A particle in a floor plan of eight rectangles

· · A · ·
· · B · ·
· · C D E
F G H · ·

The columns are 2, 3, 3, 2 and 2 wide, and the rows, from the top, 4, 3, 1 and 2 high. Bound the lowest eigenvalue λ of the continuum −∇² in the lettered region, with ψ = 0 on its walls. Which shared edges matter most to the lower bound?

Bounds are rounded outwards (lower ones down, upper ones up). Gaps, losses and percentages come from the printed bounds.

Enlarging the region lowers λ, so the enclosing 12×10 box gives λ ≥ π²(1/144 + 1/100) ≥ 0.1672. Rounding it into a disc of the same area 44 also lowers it (Faber–Krahn), so λ ≥ 2.4048²π/44 ≥ 0.4129. Along a wall-to-wall chord of length ℓ, the kinetic energy is at least π²/ℓ² per unit probability. Summed over the axis-parallel chords through a point, 1/ℓ² is 1/100 + 1/64 = 41/1600 in H; 1/100 + 1/49 = 149/4900 in C; 1/100 + 1/9 = 109/900 in A and B; 1/64 + 1/4 = 17/64 in F and G; 1/49 + 1 = 50/49 in D and E. So λ ≥ 41π²/1600 ≥ 0.2529.

The inscribed 3×10 rectangle ABCH gives λ ≤ 109π²/900 ≤ 1.196. A better trial state mixes the normalized ground states of three rectangles, each extended by zero: u₁ on ABCH (3×10, level 1.196), u₂ on FGH (8×2, level 2.622) and u₃ on CDE (7×1, level 10.08). Where they overlap, (∫uᵢuⱼ, ∫∇uᵢ·∇uⱼ) is (0.0730, 0.0185) for u₁u₂; (0.141, 0.0425) for u₁u₃. These are rounded to the safe side, and ψ = 50u₁ + 2u₂ + u₃ has ∫ψ² ≥ 2533.7 and ∫|∇ψ|² ≤ 3018.518, so λ ≤ 1.192.

Hersch's method gives each shared edge its own number p, and adds p∫ψ² over that edge to the energy on one side and −p∫ψ² on the other, which changes nothing in total. Each rectangle then separates into intervals with these Robin coefficients at their ends (∞ at walls), and λ is at least the lowest rectangle's level. The table gives each interval's two coefficients and its ground state, with rounded constants and coordinates measured within the rectangle, and adds up the exact levels, each rounded down.

rectangle | x ends: ground state | y ends: ground state | level ≥
A | (∞, ∞): sin(πx/3) | (−0.21, ∞): sin(0.170(4−y)) | 1.096 + 0.029 = 1.125
B | (∞, ∞): sin(πx/3) | (−0.07, 0.21): cos(0.167y + 0.40) | 1.096 + 0.027 = 1.123
C | (∞, 2.95): sin(0.944x) | (0.18, 0.07): cos(0.492y − 0.35) | 0.891 + 0.242 = 1.133
D | (−2.95, 2.95): exp(−2.95x) | (∞, ∞): sin(πy) | −8.703 + 9.869 = 1.166
E | (−2.95, ∞): sinh(2.95(2−x)) | (∞, ∞): sin(πy) | −8.703 + 9.869 = 1.166
F | (∞, −1.18): sinh(1.16x) | (∞, ∞): sin(πy/2) | −1.340 + 2.467 = 1.127
G | (1.18, −1.15): sinh(1.15x + 2.2) | (∞, ∞): sin(πy/2) | −1.323 + 2.467 = 1.144
H | (1.15, ∞): sin(0.837(3−x)) | (∞, −0.18): sin(0.650y) | 0.701 + 0.423 = 1.124

Hence λ ≥ 1.123, set by B. Subdividing tightens this. Each row below uses the optimal p on its grid for the lower bound, and Rayleigh–Ritz with piecewise biquadratic functions for the upper one. Graded parts grow as 1:3:5:… from both ends.

parts per side | numbers p | functions | lower | upper | gap/upper | time
1 | 7 | 15 | 1.126 | 1.188 | 5.2% | 7 ms
2 equal | 46 | 93 | 1.141 | 1.176 | 3.0% | 20 ms
4 equal | 220 | 441 | 1.152 | 1.167 | 1.3% | 40 ms
8 equal | 952 | 1905 | 1.1585 | 1.1649 | 0.55% | 0.1 s
8 graded | 952 | 1905 | 1.1616 | 1.1643 | 0.23% | 0.1 s
16 graded | 3952 | 7905 | 1.16332 | 1.16410 | 0.067% | 0.6 s

The certificate's 1.123 closes 95% of the gap between Faber–Krahn's 0.4129 and the upper bound 1.16410.

The undivided rectangles give 1.126 with optimal p. Here one edge at a time is held at p = 0, a plain Neumann cut, and the others are re-optimized.

edge | size of its best p | λ ≥ | loss
C–D | 2.96 | 0.950 | 0.176
G–H | 1.16 | 1.014 | 0.112
C–H | 0.18 | 1.073 | 0.053
B–C | 0.06 | 1.090 | 0.036
A–B | 0.21 | 1.094 | 0.032
F–G | 1.18 | 1.126 | <0.001
D–E | 2.96 | 1.126 | <0.001